Freezing one spin at a time: a lower bound for an acyclic C₁₁H₁₃ cation in the Hubbard model

The neutral parent is C₁₁H₁₃, with the SMILES [CH2]C=CC(C=C)=C(C=C)C=C. Its 11 carbons, numbered in that order, have one π orbital each, and the 10 bonds are 1–2–3–4–5–6, 7–8–9, 10–11, 4–7 and 7–10. The Hamiltonian is H = −t Σ hᵢⱼ + U Σ nᵢ↑nᵢ↓, where hᵢⱼ = Σσ (c†ᵢσ cⱼσ + h.c.) hops along a bond. Here t = 1 and U = 2, so energies are in units of t.

We bound E₀, the lowest energy of this finite lattice model with 10 π electrons, from below using only 11×11 matrices.

Bounds are rounded outwards (lower ones down, upper ones up), unless marked “about”. Gaps and percentages come from the printed numbers.

The Hückel levels are ±2.182, ±1.561, ±1.232, ±1, ±0.533 and 0, so 10 free electrons close a shell below a gap of 0.533. Minimizing the one-body part and the interaction separately gives about −13.02. From above, the best determinant found, which breaks spin symmetry with |n↑ − n↓| up to 0.47, gives −8.463 and a Lanczos vector of spin 0 over 213,444 determinants gives E₀ ≤ −9.314, a correlation energy of 0.851.

Every multiplet has a state with five electrons of each spin. Write H = H↑ + H↓, where H↑ has the up spins' one-body terms and half of the interaction. The down electrons don't move in H↑ (a Falicov–Kimball model), so its minimum is found by freezing them on five atoms, raising those by 1, and filling the lowest five levels. H↓ has the same minimum. There are 462 patterns, in 280 symmetry classes, and all were bounded in interval arithmetic in 0.02 s. These are the lowest eight and the highest two. A bond is cut if just one of its ends holds a frozen electron.

frozen on | equivalent patterns | bonds cut | moving electrons there | energy ≥
{1, 3, 7, 9, 11} | 1 | 8 | 1.18 | −4.9473
{1, 3, 5, 9, 11} | 1 | 7 | 1.17 | −4.9117
{1, 5, 7, 9, 11} | 1 | 8 | 1.21 | −4.8904
{1, 3, 5, 7, 9} | 2 | 9 | 1.24 | −4.8775
{1, 6, 7, 9, 11} | 1 | 7 | 1.23 | −4.8684
{3, 5, 7, 9, 11} | 1 | 9 | 1.26 | −4.8643
{1, 3, 6, 9, 11} | 1 | 6 | 1.23 | −4.8633
{1, 3, 7, 9, 10} | 2 | 7 | 1.27 | −4.8499
{4, 5, 6, 8, 10} | 1 | 6 | not unique | −4.3509
{2, 4, 5, 6, 8} | 2 | 6 | not unique | −4.3455

With {1, 3, 7, 9, 11} frozen, the filled levels are −1.861, −1.214, −1, −0.618 and −0.254, and the next is 1.000. Before rounding, the filled levels add up to the table's first energy, so E₀ ≥ 2×(−4.9473) = −9.8946. That closes 84% of the distance from −13.02 to the upper bound and leaves 68% of the correlation energy.

Nothing yet makes the frozen and the moving electrons share one density, as the two spins do at Sᶻ = 0 in any multiplet. Adding Σ wᵢ(nᵢ↑ − nᵢ↓) to H↑ and subtracting it from H↓ leaves H unchanged, and keeps the halves mirror images. A moving electron now pays wᵢ and a frozen one −wᵢ. The table gives mean densities per spin and atom for the pattern above, each rounded on its own, and tuned values of w, with w₁ = 0.

equivalent atoms | frozen | moving | trial state | w
1 | 1 | 0.20 | 0.44 | 0
2 | 0 | 0.68 | 0.47 | 0.07
3 | 1 | 0.25 | 0.42 | 0
4 | 0 | 0.66 | 0.46 | 0.07
5 | 0 | 0.49 | 0.49 | 0.06
6 | 0 | 0.61 | 0.48 | 0.02
7 | 1 | 0.29 | 0.41 | 0.03
8, 10 | 0 | 0.69 | 0.47 | 0.07
9, 11 | 1 | 0.22 | 0.44 | 0

lowest patterns now | bonds cut | filled levels' sum ≥ | Σw over the pattern | energy ≥
{2, 4, 6, 9, 11} | 8 | −4.6062 | 0.16 | −4.7662
{2, 4, 7, 9, 11} | 8 | −4.5938 | 0.17 | −4.7638
{1, 4, 6, 8, 10} | 9 | −4.5321 | 0.23 | −4.7621
{4, 6, 7, 9, 11} | 7 | −4.6411 | 0.12 | −4.7611
{1, 3, 6, 8, 10} | 8 | −4.6008 | 0.16 | −4.7608
{1, 3, 5, 8, 10} | 9 | −4.5606 | 0.2 | −4.7606

So E₀ ≥ 2×(−4.7662) = −9.5324, and the gap shrinks by 62%, to 26% of the correlation energy. For other U and electron numbers N the same steps give:

U | N | a lowest pattern at w = 0 | bonds cut | E₀ ≥ | with tuned w | E₀ ≤ (determinant)
−4 | 10 | {2, 4, 6, 8, 10} | 10 | −26.777 | −26.471 | −24.668
0.5 | 10 | {1, 3, 7, 9, 11} | 8 | −12.075 | −11.950 | −11.867
4 | 10 | {1, 3, 7, 9, 11} | 8 | −8.045 | −7.565 | −5.531
8 | 10 | {1, 3, 5, 9, 11} | 7 | −6.257 | −5.735 | −3.505
16 | 10 | {1, 3, 6, 9, 11} | 6 | −5.004 | −4.526 | −2.604
2 | 8 | {1, 6, 9, 11} | 4 | −10.316 | −9.843 | −8.940
2 | 12 | {2, 4, 5, 6, 8, 10} | 8 | −7.895 | −7.533 | −6.463